Which importance score picks the best cubic operators

Example 1: NiF⁺ (triplet), in 6-31G

NiF⁺. Its nuclei are fixed at these points, in Å:
Ni 0 0 −0.409
F 0 0 1.271
We keep 16 electrons in 26 localized ROHF/6-31G orbitals of the triplet, and freeze 20 core electrons. Filled in Hartree–Fock: 1 = dyz(Ni), 2 = d(Ni), 3 = dxy(Ni), 4 = s(F), 5 = pz(F), 6 = px(F), 7 = py(F). Half filled: 8 = dxz(Ni), 9 = d′(Ni). Empty: 10 = s(Ni). Outer (empty, and beyond the valence shells): 11–22 = s, px, py, pz, px′, py′, pz′, dxy, dyz, dz², dxz, dx²−y² on Ni; 23–26 = s, px, py, pz on F.

H is the Hamiltonian in these orbitals, defined by its integrals rounded to doubles, and E₀ is its lowest triplet energy, in this finite basis and not the continuum. Energies are in millihartree, measured from the Hartree–Fock energy, rounded to −1605.75189 hartree. Hartree–Fock means the solution that our iterations reach, which need not be the lowest. Bounds are proved, rounding errors included, and other numbers are only computed. The bounds are rounded outwards, and the windows between them come from the printed numbers. A solve can stop short of its optimum, usually by under 0.1 millihartree, so two solves of the same program can differ slightly.

A lower bound L comes from a semidefinite program that writes H − L as a sum of squares, plus terms that vanish at this electron number and spin. The P, Q and G conditions supply the squares O†O in which O is a sum of terms a_p a_q (P), of terms a†_p a†_q (Q), or of terms a†_p a_q and a constant (G). The T2′ condition supplies (C + u)†(C + u) + (C + v)(C + v)†, whose three-body parts cancel. Here C is a sum of cubic terms a†_p a_q a_r, and u and v are sums of single annihilators. We take the state with S_z = S, and use the terms of T2′ that change S_z by ½. The dual program minimizes the energy over one- and two-electron density matrices that give the vanishing terms a zero mean and no allowed square a negative one. No real state need have these relaxed density matrices. A square's mean is a quadratic form in its coefficients, so each condition says that this form's matrix has no negative eigenvalue. To write it, we normal-order the terms with respect to Hartree–Fock, and count distinct products of spin-orbital operators as orthonormal.

An upper bound comes from a trial state, for which we try two or more choices of orbitals and starting point, suggested by a rough solve with T2′, and keep the most promising. Apart from the bound, we compute the state's second-order perturbation correction, from a random sample of its terms if there are too many to sum.

A selected-CI trial state of about 500,000 determinants in natural orbitals gives E₀ ≤ −261.2, and second-order perturbation theory would lower its energy by 2.6. P, Q and G give E₀ ≥ −328.9, so the window between the bounds is 67.7 wide.

The whole T2′ matrix has rows for 26³ = 17576 index triples pqr. It gives E₀ ≥ −269.4, a window of 8.2. We now start from no triples, and add them in batches. In each round every score below proposes the remaining triples that it ranks highest, we solve with each proposal, and we keep the one that gains most. The batches' sizes are drawn at random, first as 2% to 4% of all triples and then as 45% to 90% of those that we have, and rounded to one figure. We stop once we have 97% of the whole matrix's gain, or when the next batch, before rounding, would take us past 70% of its triples. The triples pqr and prq go together, with the larger of their scores. We work out the scores with energies in hartree, and add 10⁻⁷ d_p d_q d_r to break ties. Here d_p is how far the trial state's occupation of p lies from Hartree–Fock's, plus 1 if p is half filled, and Γ_ps,qr = Σ_στ ⟨a†_pσ a†_sτ a_rτ a_qσ⟩ is the two-electron density matrix.
- median change: the median of d_p, d_q and d_r.
- product: d_p d_q d_r.
- occupied indices: how many of p, q and r are occupied in Hartree–Fock.
- exchange: the exchange integral (pq|qp) times d_r.
- integrals: the sum of (pq|sr)² over s ≠ r.
- amplitudes: the sum over s of the squared first-order amplitude (pq|sr)/(|f_p − f_q| + |f_s − f_r|), with f the diagonal of the spin-averaged Fock matrix, when q and r are occupied and p and s empty or the reverse.
- discrepancy: the sum over s of the squared difference between the present relaxed Γ_ps,qr and the trial state's.

In order of the orbitals, d = 0.155, 0.072, 0.168, 0.011, 0.055, 0.039, 0.036, 1.168, 1.229, 0.023, 0.005, 0.007, 0.008, 0.003, 0.000, 0.000, 0.001, 0.009, 0.009, 0.006, 0.006, 0.009, 0.008, 0.016, 0.016, 0.012.

Before trying a change, we find the lowest and the fifth-lowest eigenvalue of the enlarged T2′ matrix at the present relaxed density matrices, in thousandths. A negative eigenvalue is a violation, and any above −0.05 is shown as 0. For each proposal we also give its two highest triples, and its commonest patterns. A pattern such as e†ff says that p is an empty valence orbital and q and r are filled, and h is half filled, and o is outer.

Round 1, with a batch of at most 600 triples.
score | highest triples | patterns | lowest eigenvalue | fifth
median change | (9,9,9) (8,9,9) | h†ho 21%, o†hh 11% | −0.5 | −0.3
product | (9,9,9) (8,9,9) | f†fh 24%, h†ho 17%, h†ff 12% | −4.7 | −1.5
occupied indices | (9,9,9) (8,9,9) | f†ff 36%, f†fh 33%, h†ff 16% | −12.9 | −7.3
exchange | (1,9,1) (3,9,3) | o†ho 23%, f†fh 17%, o†fo 14% | −3.9 | −1.4
integrals | (8,8,8) (9,9,9) | f†fo 19%, o†fo 18%, o†oo 13% | −4.3 | −2.1
amplitudes | (25,7,7) (10,5,5) | f†oo 33%, o†ff 21%, o†fh 12% | −2.9 | −1.9
discrepancy | (1,2,1) (2,2,1) | f†ff 27%, f†fh 15% | −16.8 | −7.7
Gains (here and below, from the unrounded bounds), largest first: amplitudes 5.2, integrals 3.4, discrepancy 2.0, exchange 1.4, occupied indices 1.1, product 0.09, median change 0.00.
The best proposal makes 599 triples and gives E₀ ≥ −323.6, a window of 62.4.

Round 2, with a batch of at most 300 triples.
score | highest triples | patterns | lowest eigenvalue | fifth
median change | (9,9,9) (8,9,9) | h†ho 43%, h†fh 19%, o†hh 15% | −6.4 | −1.5
product | (9,9,9) (8,9,9) | h†ho 29%, f†fh 19%, h†fh 19% | −7.8 | −2.8
occupied indices | (9,9,9) (8,9,9) | f†fh 45%, h†ff 22%, h†fh 19% | −11.1 | −5.3
exchange | (1,9,1) (3,9,3) | o†ho 29%, f†fh 17%, o†fo 12% | −6.2 | −2.0
integrals | (8,8,8) (9,9,9) | f†fo 21%, o†fo 17%, f†ff 16% | −9.3 | −3.1
amplitudes | (1,13,12) (3,18,14) | f†oo 33%, o†ff 19%, o†fh 17% | −2.3 | −1.1
discrepancy | (1,2,1) (2,2,1) | f†ff 45%, f†fh 19% | −16.4 | −8.2
Gains, largest first: integrals 8.7, discrepancy 8.4, occupied indices 4.8, product 3.4, exchange 3.4, amplitudes 2.8, median change 2.7.
The best proposal makes 899 triples and gives E₀ ≥ −314.9, a window of 53.7.

Round 3, with a batch of at most 700 triples.
score | highest triples | patterns | lowest eigenvalue | fifth
median change | (8,9,9) (3,9,9) | h†ho 15%, h†fo 13%, f†fh 13% | −9.7 | −6.3
product | (8,9,9) (9,8,8) | f†fh 21%, h†ho 13%, h†ff 11% | −13.1 | −9.2
occupied indices | (8,9,9) (9,8,8) | f†ff 42%, f†fh 26%, h†ff 14% | −19.3 | −12.2
exchange | (4,9,4) (7,9,7) | o†ho 34%, o†fo 13%, f†fh 13% | −13.7 | −6.9
integrals | (22,22,18) (21,20,8) | o†oo 27%, f†fo 22%, o†fo 16% | −8.5 | −3.5
amplitudes | (1,13,12) (3,18,14) | f†oo 37%, o†ff 18%, o†fh 16% | −2.9 | −1.8
discrepancy | (7,7,2) (4,9,4) | f†ff 18%, f†fh 13%, f†fo 11% | −23.6 | −11.9
Gains, largest first: discrepancy 14.3, occupied indices 11.2, product 10.1, median change 7.9, integrals 7.9, exchange 7.3, amplitudes 7.0.
The best proposal makes 1599 triples and gives E₀ ≥ −300.6, a window of 39.4.

Round 4, with a batch of at most 900 triples.
score | highest triples | patterns | lowest eigenvalue | fifth
median change | (8,9,9) (3,9,9) | f†ho 19%, h†fo 18%, o†fh 13% | −3.9 | −2.9
product | (8,9,9) (9,8,8) | f†ho 22%, h†fo 22%, o†fh 14% | −4.0 | −3.0
occupied indices | (8,9,9) (9,8,8) | f†ff 18%, f†ho 18%, h†fo 18% | −4.4 | −3.3
exchange | (24,24,9) (25,25,9) | o†ho 38%, f†ho 13%, o†fo 13% | −5.0 | −3.1
integrals | (22,22,18) (21,20,8) | o†oo 30%, f†fo 18%, o†fo 17% | −3.6 | −2.5
amplitudes | (1,13,12) (3,18,14) | f†oo 39%, h†oo 17%, o†ff 16% | −2.6 | −2.0
discrepancy | (6,8,3) (8,6,3) | o†ff 18%, f†fo 15%, o†fh 15% | −5.4 | −3.7
Gains, largest first: discrepancy 11.1, integrals 9.1, amplitudes 7.6, median change 7.3, product 7.2, occupied indices 7.2, exchange 7.0.
The best proposal makes 2499 triples and gives E₀ ≥ −289.5, a window of 28.3.

Round 5, with a batch of at most 2000 triples.
score | highest triples | patterns | lowest eigenvalue | fifth
median change | (3,9,9) (1,9,9) | f†fo 32%, f†ho 16%, h†fo 15% | −3.2 | −2.7
product | (9,8,8) (3,9,9) | o†ho 18%, f†ho 16%, h†fo 14% | −4.5 | −2.9
occupied indices | (9,8,8) (3,9,9) | f†fo 28%, f†ho 18%, h†fo 16% | −3.3 | −2.7
exchange | (24,24,9) (25,25,9) | o†ho 33%, o†fo 20%, f†ho 10% | −4.9 | −3.7
integrals | (22,22,18) (21,20,8) | o†oo 37%, o†fo 18% | −3.6 | −3.1
amplitudes | (1,13,12) (3,18,14) | f†oo 53%, o†ff 16%, h†oo 15% | −1.6 | −1.0
discrepancy | (16,6,3) (18,7,6) | f†oo 21%, f†fo 15%, o†ff 14% | −4.3 | −3.0
Gains, largest first: integrals 10.9, discrepancy 10.3, exchange 9.2, occupied indices 7.5, median change 7.4, product 7.0, amplitudes 4.1.
The best proposal makes 4498 triples and gives E₀ ≥ −278.6, a window of 17.4.

Round 6, with a batch of at most 4000 triples.
score | highest triples | patterns | lowest eigenvalue | fifth
median change | (6,9,9) (7,9,9) | f†fo 21%, o†fo 14% | −3.7 | −2.7
product | (8,9,2) (5,8,8) | f†fo 18%, o†ho 16%, o†fo 11% | −4.5 | −2.9
occupied indices | (8,9,2) (5,8,8) | f†fo 28%, o†ho 15%, o†ff 11% | −4.0 | −2.7
exchange | (11,11,9) (11,11,8) | o†fo 30%, o†ho 21% | −4.8 | −3.2
integrals | (19,20,2) (5,11,9) | o†oo 34%, o†fo 24% | −2.4 | −1.7
amplitudes | (1,13,12) (9,21,10) | f†oo 35%, o†ff 11% | −2.7 | −2.0
discrepancy | (21,7,3) (25,6,3) | f†oo 24%, f†fo 15% | −3.9 | −2.6
Gains, largest first: discrepancy 7.2, occupied indices 6.6, exchange 6.5, product 6.2, integrals 6.2, median change 6.1, amplitudes 6.0.
The best proposal makes 8498 triples and gives E₀ ≥ −271.4, a window of 10.2.

So 48% of the triples gain 57.5 of the possible 59.5, or 97%.

Example 2: ScF⁺ at 3.05 Å (doublet), in 6-31G

The definitions and methods carry over from above, with every symbol now referring to this example.

ScF⁺, with its nuclei 3.05 Å apart along z. We keep 9 electrons in 26 localized ROHF/6-31G orbitals of the doublet, and freeze 20 core electrons. Filled in Hartree–Fock: 1 = s(F), 2 = px(F), 3 = py(F), 4 = pz(F). Half filled: 5 = dδ(Sc). Empty: 6 = s(Sc), 7 = dyz(Sc), 8 = dxz(Sc), 9 = dz²(Sc), 10 = dδ′(Sc). Outer (empty, and beyond the valence shells): 11–22 = s, px, py, pz, px′, py′, pz′, dxy, dyz, dz², dxz, dx²−y² on Sc; 23–26 = s, px, py, pz on F.

H is the Hamiltonian in these orbitals, defined by its integrals rounded to doubles, and E₀ is its lowest doublet energy, in this finite basis and not the continuum. Energies are in millihartree, measured from the Hartree–Fock energy, rounded to −858.78831 hartree.

A selected-CI trial state of about 1 million determinants in natural orbitals gives E₀ ≤ −163.8, and second-order perturbation theory would lower its energy by less than 0.01. P, Q and G give E₀ ≥ −190.6, so the window between the bounds is 26.8 wide.

The whole T2′ matrix has rows for 26³ = 17576 index triples pqr. It gives E₀ ≥ −167.2, a window of 3.4. We now start from no triples, and add them in batches.
- relaxed Γ: the sum of Γ_ps,qr² over s in the present relaxed density matrices, for p and s different from q and r.
- trial Γ: the sum of Γ_ps,qr² over s in the trial state, for p and s different from q and r.
- weighted eigenvectors: the triple's diagonal element in the whole T2′ matrix at the present relaxed density matrices, times its squared coefficient in the ten lowest eigenvectors, each weighted by the size of its eigenvalue, and averaged over pqr and prq.
- random: a random number.

In order of the orbitals, d = 0.010, 0.029, 0.029, 0.234, 1.004, 0.160, 0.008, 0.008, 0.041, 0.000, 0.006, 0.006, 0.006, 0.012, 0.001, 0.001, 0.001, 0.001, 0.000, 0.001, 0.000, 0.001, 0.009, 0.016, 0.016, 0.013.

Round 1, with a batch of at most 400 triples.
score | highest triples | patterns | lowest eigenvalue | fifth
product | (5,5,5) (5,5,4) | h†ho 7.0% | −0.2 | 0
integrals | (1,4,1) (3,4,3) | f†fo 18%, o†fo 16%, e†eo 10% | −4.5 | −3.9
amplitudes | (6,4,4) (4,6,6) | f†oo 26%, f†eo 24%, o†ff 19% | −2.8 | −1.6
relaxed Γ | (6,4,4) (4,6,6) | f†eo 21%, o†ff 15%, f†oo 12% | −3.0 | −1.8
trial Γ | (6,4,4) (4,6,6) | f†eo 22%, f†oo 18%, o†ff 15% | −3.3 | −1.7
weighted eigenvectors | (10,10,4) (5,5,4) | e†fe 14%, f†eo 11% | −31.9 | −8.2
random | (8,4,2) (25,24,4) | o†oo 26%, o†fo 16%, o†eo 12% | 0 | 0
Gains (here and below, from the unrounded bounds), largest first: integrals 5.2, amplitudes 2.9, trial Γ 2.7, weighted eigenvectors 2.6, relaxed Γ 2.4, product 0.00, random 0.00.
The best proposal makes 400 triples and gives E₀ ≥ −185.4, a window of 21.6.

Round 2, with a batch of at most 300 triples.
score | highest triples | patterns | lowest eigenvalue | fifth
product | (5,5,4) (4,5,5) | f†fh 7.4% | −5.9 | −0.8
integrals | (4,23,1) (18,18,9) | o†eo 25%, o†oo 20%, e†oo 11% | −4.4 | −0.8
amplitudes | (6,4,4) (4,6,6) | f†eo 29%, f†oo 18%, o†ff 14% | −6.7 | −1.5
relaxed Γ | (6,4,4) (4,6,6) | f†eo 26%, e†fe 11% | −7.2 | −3.0
trial Γ | (6,4,4) (4,6,6) | f†eo 29%, f†oo 14%, o†ff 11% | −8.0 | −2.0
weighted eigenvectors | (5,5,4) (10,10,4) | f†eo 19%, e†fe 15%, e†eo 11% | −25.3 | −5.5
random | (24,23,13) (26,13,6) | o†oo 21%, o†fo 17%, o†eo 15% | −0.2 | −0.1
Gains, largest first: trial Γ 5.5, amplitudes 5.2, relaxed Γ 5.0, weighted eigenvectors 5.0, integrals 1.6, product 0.87, random 0.26.
The best proposal makes 699 triples and gives E₀ ≥ −179.9, a window of 16.1.

Round 3, with a batch of at most 400 triples.
score | highest triples | patterns | lowest eigenvalue | fifth
product | (5,5,4) (4,5,5) | f†ho 8.0%, h†fo 8.0%, o†fh 8.0% | −1.9 | −1.0
integrals | (4,23,1) (18,18,9) | o†eo 21%, o†oo 19%, e†eo 16% | −5.4 | −1.4
amplitudes | (9,5,5) (5,9,9) | f†oo 33%, f†eo 23%, o†ff 14% | −1.3 | −0.9
relaxed Γ | (2,8,3) (3,7,2) | f†oo 18%, f†eo 15%, o†ff 12% | −2.7 | −1.6
trial Γ | (4,14,2) (4,14,3) | f†oo 20%, f†eo 16%, o†ff 10% | −2.0 | −1.1
weighted eigenvectors | (5,5,4) (5,6,5) | e†fe 16%, e†eo 14%, e†ee 13% | −10.0 | −4.9
random | (13,17,3) (3,8,8) | o†oo 26%, o†eo 14%, o†fo 10% | −0.6 | −0.2
Gains, largest first: weighted eigenvectors 4.3, relaxed Γ 3.3, trial Γ 3.3, amplitudes 3.0, integrals 1.8, product 1.3, random 0.59.
The best proposal makes 1099 triples and gives E₀ ≥ −175.7, a window of 11.9.

Round 4, with a batch of at most 1000 triples.
score | highest triples | patterns | lowest eigenvalue | fifth
product | (4,5,5) (6,5,5) | o†ho 11% | −1.3 | −0.7
integrals | (4,23,1) (18,18,9) | o†oo 31%, o†eo 19% | −1.1 | −0.9
amplitudes | (9,5,5) (5,9,9) | f†oo 41%, f†eo 22% | −1.0 | −0.6
relaxed Γ | (7,10,2) (8,10,3) | f†oo 24%, f†eo 14%, o†fe 11% | −1.7 | −1.3
trial Γ | (4,14,2) (4,14,3) | f†oo 24%, f†eo 13% | −1.5 | −1.0
weighted eigenvectors | (10,24,3) (10,25,2) | e†fo 14%, e†eo 13% | −3.9 | −3.1
random | (11,17,7) (9,23,16) | o†oo 25%, o†eo 17%, o†fo 12% | −0.5 | −0.3
Gains, largest first: weighted eigenvectors 5.4, trial Γ 3.7, relaxed Γ 3.5, integrals 2.6, amplitudes 2.4, product 1.1, random 0.68.
The best proposal makes 2098 triples and gives E₀ ≥ −170.3, a window of 6.5.

Round 5, with a batch of at most 2000 triples.
score | highest triples | patterns | lowest eigenvalue | fifth
product | (4,5,5) (6,5,5) | o†ho 12% | −0.6 | −0.4
integrals | (18,18,9) (21,21,8) | o†oo 39%, o†eo 21% | −0.5 | −0.4
amplitudes | (9,5,5) (5,9,9) | f†oo 41%, f†eo 23%, h†oo 11% | −0.6 | −0.2
relaxed Γ | (2,7,5) (3,8,5) | f†oo 20%, f†eo 13%, o†fo 10% | −0.9 | −0.6
trial Γ | (2,25,8) (3,24,7) | f†oo 19%, o†fo 14%, f†eo 11% | −0.7 | −0.4
weighted eigenvectors | (1,3,2) (23,24,3) | o†fo 17%, o†eo 12% | −1.2 | −1.0
random | (19,10,6) (18,12,7) | o†oo 25%, o†eo 17%, o†fo 12% | −0.4 | −0.3
Gains, largest first: weighted eigenvectors 2.3, relaxed Γ 1.7, trial Γ 1.7, integrals 1.4, random 0.68, product 0.66, amplitudes 0.59.
The best proposal makes 4098 triples and gives E₀ ≥ −168.0, a window of 4.2.

Round 6, with a batch of at most 3000 triples.
score | highest triples | patterns | lowest eigenvalue | fifth
product | (25,5,5) (24,5,5) | o†ho 12% | −0.3 | −0.2
integrals | (21,21,8) (19,19,7) | o†oo 40%, o†eo 22%, e†oo 11% | −0.3 | −0.1
amplitudes | (5,9,9) (8,5,5) | f†oo 25%, f†eo 15% | −0.2 | −0.1
relaxed Γ | (2,7,5) (3,8,5) | f†oo 17%, e†oo 15% | −0.3 | −0.2
trial Γ | (4,13,11) (4,12,11) | f†oo 14%, o†fo 13%, o†eo 12% | −0.3 | −0.1
weighted eigenvectors | (6,18,6) (6,22,6) | o†fo 17%, o†eo 13%, o†oo 11% | −0.4 | −0.3
random | (16,21,15) (20,22,17) | o†oo 30%, o†eo 16%, o†fo 12% | −0.2 | −0.1
Gains, largest first: weighted eigenvectors 0.48, relaxed Γ 0.47, trial Γ 0.45, product 0.31, integrals 0.31, random 0.26, amplitudes 0.25.
The best proposal makes 7098 triples and gives E₀ ≥ −167.5, a window of 3.7.

So 40% of the triples gain 23.1 of the possible 23.4, or 99%.

Example 3: SiF at 2.20 Å (doublet), in 6-31G

The definitions and methods carry over from above, with every symbol now referring to this example.

SiF, with its nuclei 2.20 Å apart along z. We keep 11 electrons in 16 localized ROHF/6-31G orbitals of the doublet, and freeze 12 core electrons. Filled in Hartree–Fock: 1 = s(Si), 2 = σ(Si–F), 3 = s(F), 4 = px(F), 5 = py(F). Half filled: 6 = px(Si). Empty: 7 = py(Si), 8 = σ*(Si–F). Outer (empty, and beyond the valence shells): 9–12 = s, px, py, pz on Si; 13–16 = s, px, py, pz on F.

H is the Hamiltonian in these orbitals, defined by its integrals rounded to doubles, and E₀ is its lowest doublet energy, in this finite basis and not the continuum. Energies are in millihartree, measured from the Hartree–Fock energy, rounded to −388.23455 hartree.

A selected-CI trial state of about 500,000 determinants in localized orbitals gives E₀ ≤ −178.9, and second-order perturbation theory would lower its energy by 0.01. P, Q and G give E₀ ≥ −214.8, so the window between the bounds is 35.9 wide.

The whole T2′ matrix has rows for 16³ = 4096 index triples pqr. It gives E₀ ≥ −181.9, a window of 3.0. We now start from no triples, and add them in batches.
- occupied annihilators: how many of q and r are occupied in Hartree–Fock.
- exchange: the exchange integral (pq|qp) times d_r.
- relaxed Γ: the sum of Γ_ps,qr² over s in the present relaxed density matrices, for p and s different from q and r.
- trial Γ: the sum of Γ_ps,qr² over s in the trial state, for p and s different from q and r.
- weighted eigenvectors: the triple's diagonal element in the whole T2′ matrix at the present relaxed density matrices, times its squared coefficient in the ten lowest eigenvectors, each weighted by the size of its eigenvalue, and averaged over pqr and prq.

In order of the orbitals, d = 0.060, 0.062, 0.014, 0.052, 0.024, 1.933, 1.003, 0.072, 0.006, 0.003, 0.007, 0.003, 0.009, 0.016, 0.016, 0.012.

Round 1, with a batch of at most 100 triples.
score | highest triples | patterns | lowest eigenvalue | fifth
occupied annihilators | (6,6,6) (7,6,6) | f†fh 30%, e†fh 20%, h†ff 15% | −3.8 | −0.7
exchange | (3,6,3) (4,6,4) | o†ho 26%, f†fh 18%, o†eo 16% | −0.7 | 0
integrals | (3,8,3) (2,8,2) | f†fo 32%, f†ff 26%, o†fo 14% | −1.0 | 0
amplitudes | (8,2,2) (7,6,6) | o†ff 29%, f†oo 26%, f†eo 14% | −0.2 | 0
relaxed Γ | (2,8,8) (8,2,2) | o†ff 27%, f†oo 24%, e†ff 19% | −0.6 | 0
trial Γ | (6,1,1) (1,6,6) | o†ff 28%, f†oo 24%, e†ff 14% | −0.4 | 0
weighted eigenvectors | (7,7,1) (1,7,7) | f†fe 14%, f†ff 11%, e†fe 10% | −27.2 | −9.5
Gains (here and below, from the unrounded bounds), largest first: weighted eigenvectors 2.3, occupied annihilators 0.06, relaxed Γ 0.05, integrals 0.03, trial Γ 0.02, exchange 0.01, amplitudes 0.00.
The best proposal makes 100 triples and gives E₀ ≥ −212.4, a window of 33.5.

Round 2, with a batch of at most 50 triples.
score | highest triples | patterns | lowest eigenvalue | fifth
occupied annihilators | (6,6,6) (7,6,6) | f†fh 28%, e†fh 28%, o†hh 16% | −2.7 | −0.5
exchange | (3,6,3) (4,6,4) | o†ho 33%, f†fh 20%, f†fe 16% | −0.2 | 0
integrals | (3,8,3) (3,3,2) | f†fo 45%, f†ff 35%, o†eo 12% | −2.5 | −1.1
amplitudes | (7,6,6) (6,7,7) | o†ff 29%, f†oo 24%, f†eo 12% | −1.9 | −0.9
relaxed Γ | (8,5,2) (8,4,2) | o†ff 41%, f†oo 33% | −1.2 | −0.8
trial Γ | (6,1,1) (8,4,2) | o†ff 41%, f†oo 33%, f†eo 12% | −1.7 | −0.9
weighted eigenvectors | (7,7,4) (7,7,5) | f†oo 38%, f†eo 12% | −3.7 | −2.6
Gains, largest first: weighted eigenvectors 0.66, integrals 0.58, amplitudes 0.49, trial Γ 0.33, relaxed Γ 0.26, occupied annihilators 0.17, exchange 0.00.
The best proposal makes 150 triples and gives E₀ ≥ −211.8, a window of 32.9.

Round 3, with a batch of at most 100 triples.
score | highest triples | patterns | lowest eigenvalue | fifth
occupied annihilators | (6,6,6) (7,6,6) | f†fh 34%, e†fh 18%, h†ff 15% | −2.6 | −1.6
exchange | (3,6,3) (4,6,4) | o†ho 28%, f†fh 16%, o†eo 16% | −2.5 | −1.3
integrals | (3,8,3) (3,3,2) | f†fo 32%, f†ff 25%, o†fo 20% | −3.1 | −2.0
amplitudes | (7,6,6) (6,7,7) | o†ff 34%, f†oo 17%, f†eo 14% | −3.5 | −2.4
relaxed Γ | (8,5,2) (8,4,2) | o†ff 29%, e†ff 18%, f†oo 13% | −4.4 | −2.7
trial Γ | (6,1,1) (8,4,2) | o†ff 31%, f†oo 13%, e†ff 12% | −4.1 | −2.1
weighted eigenvectors | (6,6,6) (4,4,2) | f†fe 14%, f†ff 10%, f†fh 10% | −12.1 | −3.4
Gains, largest first: amplitudes 3.4, relaxed Γ 2.4, weighted eigenvectors 2.4, trial Γ 2.0, integrals 1.3, occupied annihilators 0.18, exchange 0.18.
The best proposal makes 250 triples and gives E₀ ≥ −208.4, a window of 29.5.

Round 4, with a batch of at most 200 triples.
score | highest triples | patterns | lowest eigenvalue | fifth
occupied annihilators | (6,6,6) (2,6,6) | o†fh 35%, f†fh 23%, h†ff 10% | −4.2 | −2.7
exchange | (3,6,3) (4,6,4) | o†ho 20%, f†fh 15%, o†eo 14% | −4.4 | −3.0
integrals | (3,8,3) (3,3,2) | f†fo 31%, o†fo 30%, f†ff 16% | −4.5 | −2.9
amplitudes | (5,13,13) (16,4,3) | f†eo 25%, f†oo 21%, o†ff 21% | −3.5 | −2.1
relaxed Γ | (6,1,1) (6,5,4) | f†eo 18%, o†ff 16%, f†ho 10% | −8.3 | −4.6
trial Γ | (6,1,1) (8,4,1) | f†ho 11%, f†eo 11%, o†ff 10% | −5.5 | −3.7
weighted eigenvectors | (6,6,6) (6,11,6) | f†fe 15%, f†eo 12% | −13.1 | −6.5
Gains, largest first: integrals 6.2, relaxed Γ 5.8, weighted eigenvectors 5.6, trial Γ 4.6, amplitudes 3.7, occupied annihilators 1.7, exchange 1.7.
The best proposal makes 449 triples and gives E₀ ≥ −202.2, a window of 23.3.

Round 5, with a batch of at most 300 triples.
score | highest triples | patterns | lowest eigenvalue | fifth
occupied annihilators | (6,6,6) (2,6,6) | o†fh 25%, f†ff 21%, f†fh 15% | −3.9 | −2.6
exchange | (3,6,3) (4,6,4) | o†ho 17%, o†eo 13%, f†fh 10% | −4.6 | −3.4
integrals | (16,14,2) (16,8,2) | f†fo 14%, o†oo 11%, o†fo 11% | −3.7 | −2.2
amplitudes | (5,13,13) (16,4,3) | f†eo 24%, f†oo 24%, o†ff 21% | −3.4 | −2.1
relaxed Γ | (6,1,1) (2,8,4) | o†ff 20%, f†eo 15%, f†oo 12% | −7.1 | −4.1
trial Γ | (6,1,1) (8,4,1) | o†ff 17%, f†oo 15%, f†eo 14% | −5.5 | −3.3
weighted eigenvectors | (6,11,6) (6,1,1) | f†eo 11% | −10.3 | −5.4
Gains, largest first: relaxed Γ 7.9, weighted eigenvectors 7.4, trial Γ 6.9, integrals 5.6, amplitudes 5.4, occupied annihilators 3.2, exchange 3.1.
The best proposal makes 748 triples and gives E₀ ≥ −194.3, a window of 15.4.

Round 6, with a batch of at most 600 triples.
score | highest triples | patterns | lowest eigenvalue | fifth
occupied annihilators | (6,6,6) (2,6,6) | o†ff 17%, f†ff 13%, o†fh 11% | −4.8 | −3.1
exchange | (3,6,3) (4,6,4) | o†eo 14%, o†ho 13% | −5.0 | −3.5
integrals | (16,14,2) (16,8,2) | o†oo 16%, f†fo 12%, o†fo 11% | −6.4 | −3.4
amplitudes | (2,12,10) (12,6,2) | f†oo 32%, o†ff 12% | −4.0 | −1.9
relaxed Γ | (8,7,5) (2,14,13) | f†oo 21%, o†ff 10% | −6.0 | −3.5
trial Γ | (4,1,1) (1,6,4) | f†oo 17%, f†fo 10% | −5.0 | −3.0
weighted eigenvectors | (6,6,6) (6,10,6) | f†fo 14% | −8.1 | −5.5
Gains, largest first: weighted eigenvectors 8.5, integrals 8.1, trial Γ 6.8, relaxed Γ 6.6, exchange 6.5, occupied annihilators 4.8, amplitudes 3.5.
The best proposal makes 1348 triples and gives E₀ ≥ −185.8, a window of 6.9.

Round 7, with a batch of at most 1000 triples.
score | highest triples | patterns | lowest eigenvalue | fifth
occupied annihilators | (7,6,2) (15,6,6) | f†fo 19%, o†fo 12%, o†ho 11% | −1.1 | −0.7
exchange | (13,13,6) (13,13,7) | o†fo 16%, o†eo 13%, f†fo 10% | −1.3 | −1.0
integrals | (16,14,2) (16,13,2) | o†fo 26%, o†oo 20%, o†eo 12% | −1.4 | −1.1
amplitudes | (2,12,10) (13,5,2) | f†oo 17% | −1.0 | −0.7
relaxed Γ | (13,4,2) (13,5,2) | o†fo 19%, f†oo 16%, f†fo 13% | −1.1 | −0.9
trial Γ | (7,11,6) (6,15,4) | o†fo 19%, f†oo 16%, f†fo 13% | −1.1 | −0.9
weighted eigenvectors | (5,4,4) (14,14,1) | o†fo 22%, o†oo 12%, o†eo 10% | −1.7 | −1.3
Gains, largest first: weighted eigenvectors 3.5, integrals 3.3, relaxed Γ 3.3, trial Γ 3.2, exchange 2.7, occupied annihilators 2.5, amplitudes 2.1.
The best proposal makes 2348 triples and gives E₀ ≥ −182.3, a window of 3.4.

So 57% of the triples gain 32.5 of the possible 32.9, or 99%.